Bosons at fillings 1, 3 and 6 of the lowest Landau level, between two metal gates and a contact force

Spinless bosons on the infinite plane are confined to the lowest Landau level, with ν particles per flux quantum. Lengths are in magnetic lengths. Metal planes lie at distance 6 on both sides. The pair potential is v(r) = 2 Σⱼ (−1)ʲ/√(r² + 144j²), summed over all integers j, with transform v̂(k) = 2 × 2π tanh(6k)/k. A contact force adds the pseudopotential V₀ = 1. We bound ε, the least interaction energy per particle less the uniform mean field, in this projected model.

Bounds are rounded outwards: lower ones and their terms down, and upper ones (the trial states' energies) up. Gaps and percentages come from the printed numbers.

The guiding centres Rⱼ have a structure factor s = ⟨|Σⱼ exp(ik·Rⱼ)|²⟩/N ≥ 0, averaged over angles and without the mean density's peak. Write x = k² and [f] = ∫s f exp(−x/2) dx. A particle has on average aₘ = 2ν − 2(−1)ᵐ + [Lₘ] ≥ 0 partners of relative angular momentum m, with Laguerre's Lₘ(x). The statistics make aₘ = 0 for odd m. With U = 1 + v̂/(4π), ε = ε₀ + [U]/2, where ε₀ = −½∫U exp(−x/2) dx = −2.139, rounded down. Since s ≥ 0, any W ≤ U has [W] ≤ [U]. A certificate is a W whose moment the constraints bound from below. Interval arithmetic proves each inequality for all x > 0.

ν = 1.
W = −0.248L₁ + 0.034L₃ = −0.214 + 0.146x + 0.102x²/2 − 0.034x³/6 ≤ U

x | 0.5 | 1 | 2 | 4 | 7.4 | 10 | 15
U | 2.414 | 2.000 | 1.707 | 1.500 | 1.368 | 1.316 | 1.258
W | −0.129 | −0.023 | 0.237 | 0.823 | 1.363 | 0.679 | −5.674

So [W] = 0.428 + 0.428ν, and ε ≥ −2.139 + 0.428 = −1.711.

ν = 3. Use the same certificate.

So [W] = 0.428 + 0.428ν, and ε ≥ −2.139 + 0.856 = −1.283.

ν = 6. Use the same certificate.

So [W] = 0.428 + 0.428ν, and ε ≥ −2.139 + 1.498 = −0.641.

From above, a condensate with one vortex in each cell of area 2π has ε = νΣU(G²) exp(−G²/2), over nonzero reciprocal vectors. The triangular lattice's first shells, of six each, have G² = 4π/√3 times 1, 3 and 4, where U = 1.371, 1.214 and 1.186. The table sums all shells, unrounded. Laughlin's 1/p state has aₘ = 0 for m < p, so its energy is at most the largest that the constraints then allow.

State | ν = 1 | ν = 3 | ν = 6
triangular vortex lattice | 0.22 | 0.66 | 1.32
square vortex lattice | 0.26 | 0.76 | 1.51
domains of Laughlin's 1/2 and a vortex lattice | 1.04 (lattice at ν = 5/4) | 2.16 (lattice at ν = 13/4) | –

Optimized lower bounds follow, first from the pair constraints up to a given m, and last with one group of them left out.

Constraints | ν = 1 | ν = 3 | ν = 6 | Time
s ≥ 0 alone | −2.14 | −2.14 | −2.14 | –
m ≤ 1 | −2.14 | −2.14 | −2.14 | 0.01 s
m ≤ 3 | −1.71 | −1.28 | −0.64 | 0.03 s
m ≤ 5 | −1.66 | −1.23 | −0.58 | 0.04 s
m ≤ 7 | −1.66 | −1.23 | −0.58 | 0.07 s
m ≤ 11 | −1.65 | −1.22 | −0.56 | 0.06 s
m ≤ 15 | −1.65 | −1.22 | −0.56 | 0.09 s
m ≤ 19 | −1.64 | −1.22 | −0.56 | 0.1 s
m ≤ 19 without the statistics' zeros | −2.14 | −2.14 | −2.14 | –
m ≤ 19 without aₘ ≥ 0 | −1.71 | −1.27 | −0.61 | –

With gaps relative to |ε₀|:
At ν = 1, −1.64 ≤ ε ≤ 0.22 (87%).
At ν = 3, −1.22 ≤ ε ≤ 0.66 (88%).
At ν = 6, −0.56 ≤ ε ≤ 1.32 (88%).

The first amplitudes at the relaxations' optima are uncertified, and 0 means under 0.0005.

m | 0 | 2 | 4 | 6
pseudopotential Vₘ | 2.55 | 0.445 | 0.272 | 0.194
ν = 1: aₘ with pair constraints | 0.72 | 7.38 | 0 | 4.36
in the best trial state | 2.32 | 6.13 | 0 | 8.57
ν = 3: aₘ with pair constraints | 5.35 | 19.71 | 0 | 20.59
in the best trial state | 6.96 | 18.39 | 0 | 25.71
ν = 6: aₘ with pair constraints | 12.30 | 38.12 | 0 | 46.07
in the best trial state | 13.92 | 36.79 | 0 | 51.43